The Hartree–Fock weight in triplet HOS⁺, from energy moments

HOS⁺ lies in the yz plane, with z pointing from O to S and H on the +y side. It has O–H = 0.99 Å, O–S = 1.55 Å and ∠HOS = 124°. Ĥ is the Coulomb Hamiltonian of 12 electrons (12 more are frozen) in 9 orbitals: 6a′² 7a′² 8a′² 2a″² 9a′² 10a′¹ 3a″¹ of Hartree–Fock (ROHF) in cc-pVDZ, and the 2 virtual combinations closest to the STO-3G space. Its rounded integrals define a finite-basis problem, not the continuum one. Energies are in mEh, with totals counted from E(ROHF) = −472.606 Eh. The spin-averaged Fock levels are 6a′ −1733 (72% on O), 7a′ −1244 (57% on S), 8a′ −999 (50% on O), 2a″ −893, 9a′ −893, 10a′ −517 (92% on S), 3a″ −497 (86% on S), 11a′ 36 (56% on S) and 12a′ 267 (56% on H). Percentages are uncertified weights of orbitals on atoms and, below, of vectors in excitations i → a of the ROHF determinant (only the largest are listed).

ψ is the lowest of 1722 ³A″ states (in Cs), with energy E₀. Bound w = |⟨Φ|ψ⟩|², for the ROHF determinant Φ, from its Lanczos coefficients a_k (diagonal) and b_k, which encode its energy moments, and a sharp floor under the second level. Bounds are rounded outwards. Widths are taken from the printed bounds; other table entries, intermediate steps and diagnostics use unrounded values.

As exceptions, (V/D)², the share of the variance and the share of the slack come from the printed numbers.

The second ³A″ level (68% 9a′ → 10a′), rounded down, is β = 152. A verified Cholesky factorization of Ĥ − β plus a rank-one term proves that only ψ lies below it (this step needs the whole matrix, and is not timed below). So w is Φ's whole weight below 152. These are the heaviest excitations in ψ, each with the norm V and mean energy D of its part of ĤΦ, and the first-order weight (V/D)² (all uncertified):
excitation | coupling V | energy D | (V/D)² | weight in ψ
2a″ → 3a″ | 0 | – | 0 | 0.0060
2a″ 9a′ → 3a″ 11a′ | 79 | 995 | 0.0063 | 0.0059
9a′² → 11a′² | 77 | 1171 | 0.0043 | 0.0029
8a′² → 12a′² | 96 | 1953 | 0.0024 | 0.0024
9a′ → 10a′ | 0 | – | 0 | 0.0020

Their V² make up 19% of the variance, b₁² = 337.19². With a₁ = 0, Cantelli's inequality gives w ≥ 152²/(152² + 337.19²) ≈ 0.168. Next, a₂ = 2059.19, so the Ritz values are 1029.595 ∓ √(1029.595² + 337.19²) = −53.81 and 2113.00. As E₀ is below the first, averaging (Ĥ − 2113.00)² in Φ gives w ≤ (337.19² + 2113.00²)/2166.81² ≈ 0.976 (Gauss). For the other side, the pivots of the Lanczos matrix minus β start from d₁ = −152, with d₂ = 2059.19 − 152 + 337.19²/152 = 2655.2. Closing the chain with a* = β + b₂²/d₂ = 152 + 797.17²/2655.2 = 391.3 makes β an eigenvalue, with the levels −121, 152 and 2419.5 (Gauss–Radau) and the lowest eigenvector (1, −0.3588, 0.5583). No spectrum with these moments has less weight below β (Chebyshev–Markov–Stieltjes), so w ≥ 1/(1 + 0.3588² + 0.5583²) ≈ 0.694.

Repeating this for 10 steps (14 ms to find a_k and b_k), the lowest levels also enclose E₀ (Lehmann, Ritz). The last column uses the uncertified w = 0.95035:
k | a_k | b_k | d_k | a* | E₀ ≥ | E₀ ≤ | w ≥ | w ≤ | width/(1 − w)
1 | 0 | 337 | −152 | −596 | −748.1 | 0 | 0.168 | 1 | 17
2 | 2059 | 797 | 2655 | 391 | −121.0 | −53.8 | 0.694 | 0.976 | 5.7
3 | 2878 | 1534 | 2487 | 1099 | −77.4 | −59.7 | 0.868 | 0.968 | 2.0
4 | 3515 | 1779 | 2417 | 1462 | −68.1 | −61.7 | 0.920 | 0.964 | 0.89
5 | 3843 | 2106 | 2381 | 2014 | −65.5 | −62.5 | 0.937 | 0.961 | 0.48
6 | 3873 | 1891 | 1859 | 2075 | −64.7 | −63.1 | 0.944 | 0.958 | 0.28
7 | 3621 | 1735 | 1545 | 2101 | −64.34 | −63.56 | 0.9467 | 0.9550 | 0.17
8 | 3607 | 1666 | 1506 | 1995 | −64.21 | −63.82 | 0.9480 | 0.9528 | 0.097
9 | 3766 | 1619 | 1771 | 1632 | −64.13 | −63.94 | 0.9489 | 0.9515 | 0.052
10 | 3589 | 1685 | 1957 | 1603 | −64.077 | −63.992 | 0.9496 | 0.9510 | 0.028

At k = 3, 82% of the slack is in the lower bound, whose spectrum puts 0.11 at 152. The true second level has 9.8×10⁻⁶, and the heaviest excited levels have 0.0099 at 182 (62% 2a″ → 3a″), 0.0029 at 255 (80% 8a′ → 10a′) and 0.0011 at 1212 (17% 8a′ 9a′ → 11a′²), uncertified. Lowering β to 44 or −21 would leave w ≥ 0.674 or 0.231. Knowing E₀ = −64.03 would give Eckart's w ≥ 152/216.03 ≈ 0.703, and Gordon's w ≤ 1/(1 + (64.03/337.19)²) ≈ 0.966, and then [0.920, 0.959] at k = 2, [0.941, 0.956] at k = 3 and [0.9468, 0.9534] at k = 4.

Varying O–S, with new orbitals each time:
O–S | b₁ | a₂ | b₂ | β | w ≥ (Cantelli) | w at k = 2 | w later | heaviest excitation
1.30 Å | 324 | 2433 | 874 | 240 | 0.353 | [0.834, 0.984] | [0.9709, 0.9748] at k = 6 | 0.19% 2a″ 9a′ → 3a″ 12a′
1.55 Å | 337 | 2059 | 797 | 152 | 0.168 | [0.694, 0.976] | [0.9480, 0.9528] at k = 8 | 0.60% 2a″ → 3a″
1.80 Å | 335 | 1756 | 796 | 51 | 0.022 | [0.347, 0.968] | [0.8882, 0.8928] at k = 12 | 2.9% 2a″ → 3a″
2.10 Å | 325 | 1533 | 827 | −33 | none | [0.022, 0.961] | [0.7843, 0.7880] at k = 18 | 5.8% 9a′² → 11a′²
2.50 Å | 315 | 1454 | 854 | −77 | none | [0, 0.959] | [0.6544, 0.6594] at k = 18 | 16% 9a′ → 11a′

So w falls at each step from 1.30 Å to 2.50 Å.